Ground-state bootstrap of a double well coupled to three harmonic modes

On the whole of ℝ⁴, with ħ = 1, H = ½(p_x² + p_y² + p_z² + p_w²) + V and
  V = 0.25(x² − 1)² + 0.5(y − x²)² + 2(z − y)² + w² + x²w².
Bound the ground energy E₀ on both sides.

Bounds, including derived ones, are rounded outwards (lower ones down, upper ones up). Widths, growth factors and percentages come from the printed numbers, and keep two significant digits.

Expanded, V = 0.75x⁴ + x²w² − x²y − 0.5x² + 2.5y² − 4yz + 2z² + w² + 0.25. The ground state is invariant under w → −w and x → −x. The partial derivatives of V are
  V_x = 3x³ + 2xw² − 2xy − x
  V_y = −x² + 5y − 4z
  V_z = −4y + 4z
  V_w = 2x²w + 2w
Stationarity, ⟨[H, O]⟩ = 0, gives
  O = xp_x: ⟨p_x²⟩ = 3⟨x⁴⟩ + 2⟨x²w²⟩ − 2⟨x²y⟩ − ⟨x²⟩
  O = yp_y: ⟨p_y²⟩ = −⟨x²y⟩ + 5⟨y²⟩ − 4⟨yz⟩
  O = zp_z: ⟨p_z²⟩ = −4⟨yz⟩ + 4⟨z²⟩
  O = wp_w: ⟨p_w²⟩ = 2⟨x²w²⟩ + 2⟨w²⟩
  O = p_y: −⟨x²⟩ + 5⟨y⟩ − 4⟨z⟩ = 0
  O = p_z: −4⟨y⟩ + 4⟨z⟩ = 0
So E₀ = ⟨ε⟩, with ε = 2.25x⁴ + 3x²w² − 2.5x²y − x² + 5y² − 8yz + 4z² + 2w² + 0.25.

Every state has ⟨O†O⟩ ≥ 0, and the ground state also has ⟨O†[H, O]⟩ ≥ 0, as O cannot lower its energy. For O = ∂_x + W, with a polynomial W, these are ⟨P⟩ ≥ 0 and ⟨N⟩ ≥ 0, where
  P = xV_x + W² − W_x, N = ½V_xx − 2WV_x + 0.5|∇W|², and likewise in the other variables.

From below:
  O = ∂_x + 0.4x: P₁ = 3x⁴ + 2x²w² − 2x²y − 0.84x² − 0.4
  O = ∂_y + 1.9y − 1.1z − 0.8x²: P₂ = 0.64x⁴ − 4.04x²y + 1.76x²z + 8.61y² − 8.18yz + 1.21z² − 1.9
  O = ∂_z − 1.1y + 1.6z − 0.5x²: P₃ = 0.25x⁴ + 1.1x²y − 1.6x²z + 1.21y² − 7.52yz + 6.56z² − 1.6
  O = ∂_w + 1.4w: P₄ = 2x²w² + 3.96w² − 1.4
  ε − 0.5P₁ − 0.5P₂ − 0.5P₃ − 0.5P₄ = 0.305x⁴ + x²w² − 0.03x²y − 0.08x²z − 0.58x² + 0.09y² − 0.15yz + 0.115z² + 0.02w² + 2.9
This equals 2.54 + 0.02w² + x²w² + vᵀGv, where the positive pivots of G's Gaussian elimination show that it is a sum of squares:
  v = (z, y, x², 1), G = [0.115, −0.075, −0.04, 0; −0.075, 0.09, −0.015, 0; −0.04, −0.015, 0.305, −0.29; 0, 0, −0.29, 0.36], pivots ≈ 0.12, 0.041, 0.25, 0.024
Hence E₀ ≥ 2.54.

From above:
  O = ∂_x + 3.9x: N₅ = −23.4x⁴ − 15.6x²w² + 15.6x²y + 12.3x² + w² − y + 7.105
  O = ∂_y + 2.2y − 0.1z: N₆ = 4.4x²y − 0.2x²z − 22y² + 18.6yz − 0.8z² + 4.925
  O = ∂_z − 0.1y + 2z + 0.1x²: N₇ = 0.8x²y − 0.8x²z + 0.02x² − 0.8y² + 16.8yz − 16z² + 4.005
  O = ∂_w + 2.5w: N₈ = −10x²w² + x² − 10w² + 4.125
  −ε − 0.108N₅ − 0.252N₆ − 0.27N₇ − 0.212N₈ + 0.203V_y + 0.15V_z = 0.2772x⁴ + 0.8048x²w² − 0.5096x²y + 0.2664x²z − 0.7488x² + 0.76y² − 1.2232yz + 0.5216z² + 0.012w² + 0.523y − 0.212z − 4.21429
This equals −4.8 + 0.012w² + 0.8048x²w² + vᵀGv:
  v = (z, y, x², 1), G = [0.5216, −0.6116, 0.1332, −0.106; −0.6116, 0.76, −0.2548, 0.2615; 0.1332, −0.2548, 0.2772, −0.3744; −0.106, 0.2615, −0.3744, 0.58571], pivots ≈ 0.52, 0.043, 0.016, 0.063
Hence E₀ ≤ 4.8.

Give weight 1 to x and w and weight 2 to y, z and each momentum. Both conditions, for all O up to a total weight, and stationarity, for products of two such O, form a semidefinite program in the moments. Its least and greatest ⟨H⟩ bound E₀, and its duals are checked exactly. The width between the bounds is relative to the zero-point energy, E₀ − min V ≈ 3.22.

constraints | free moments | lower | upper | width | seconds
⟨V⟩ with position moments only | 14 | 0 | none | — | 0.08
weight 2, without ⟨O†[H, O]⟩ ≥ 0 | 11 | 2.62 | none | — | 0.1
weight 2 (12 operators) | 11 | 2.62 | 4.18 | 0.48 | 0.2
weight 3 (28 operators) | 36 | 3.2099 | 3.288 | 0.024 | 0.4
weight 4 (72 operators) | 87 | 3.215268 | 3.21545 | 5.7×10⁻⁵ | 4
weight 5 (144 operators) | 226 | 3.21529595 | 3.21529662 | 2.1×10⁻⁷ | 40

Trial states give E₀ ≤ 3.57 (Hartree product) and E₀ ≤ 3.2152980 (15 oscillator states a variable). The bootstrap's upper bound passes the first at weight 3.

With constraints left out at weight 4, each bound's distance from the opposite end of the best interval, [3.21529595, 3.21529662], grows by the factor in brackets:

restriction | lower | upper
momenta appear in no product | 3.191 (×850) | 3.81 (×3900)
⟨O†O⟩ only without momenta | 2.51 (×25000) | 3.2245 (×60)
⟨O†O⟩ only to weight 3 | 3.21444 (×30) | 3.2180 (×18)
no O of weight 4 acts on x | 3.2113 (×140) | 3.272 (×370)
no O of weight 4 acts on y | 3.21515 (×5.1) | 3.2192 (×25)

The same constraints bound other means. The further columns are uncertified.

mean of | certified at weight 4 | a loose optimum at weight 2, without ⟨O†[H, O]⟩ ≥ 0 | Hartree product state
y | [0.41373, 0.41393] | 1.18 | 0.38
z | [0.41373, 0.41393] | 1.18 | 0.38
x² | [0.41373, 0.41393] | 1.18 | 0.38
y² | [0.62353, 0.62371] | 1.81 | 0.37
z² | [0.68877, 0.68895] | 1.88 | 0.40
w² | [0.30304, 0.30313] | 0.35 | 0.30
x²y² | [0.32664, 0.32690] | not fixed | 0.14
z²w² | [0.20444, 0.20452] | not fixed | 0.12
y²w² | [0.18389, 0.18397] | not fixed | 0.11

The variance of x is at least 0.413, so the dipole sum rule makes its polarizability at least 4 × 0.413² ≥ 0.682. A Gaussian with variances 0.35, 0.22, 0.25 and 0.3, centred at (0, 0.35, 0.35, 0), gives E₀ ≤ 3.587, above the best upper bound by 12% of the zero-point energy. The harmonic approximation min V + ½Σω, with min V ≈ 0 and ω ≈ 0.39, 2.00, 2.36, 3.04, gives 3.895, which is provably too high.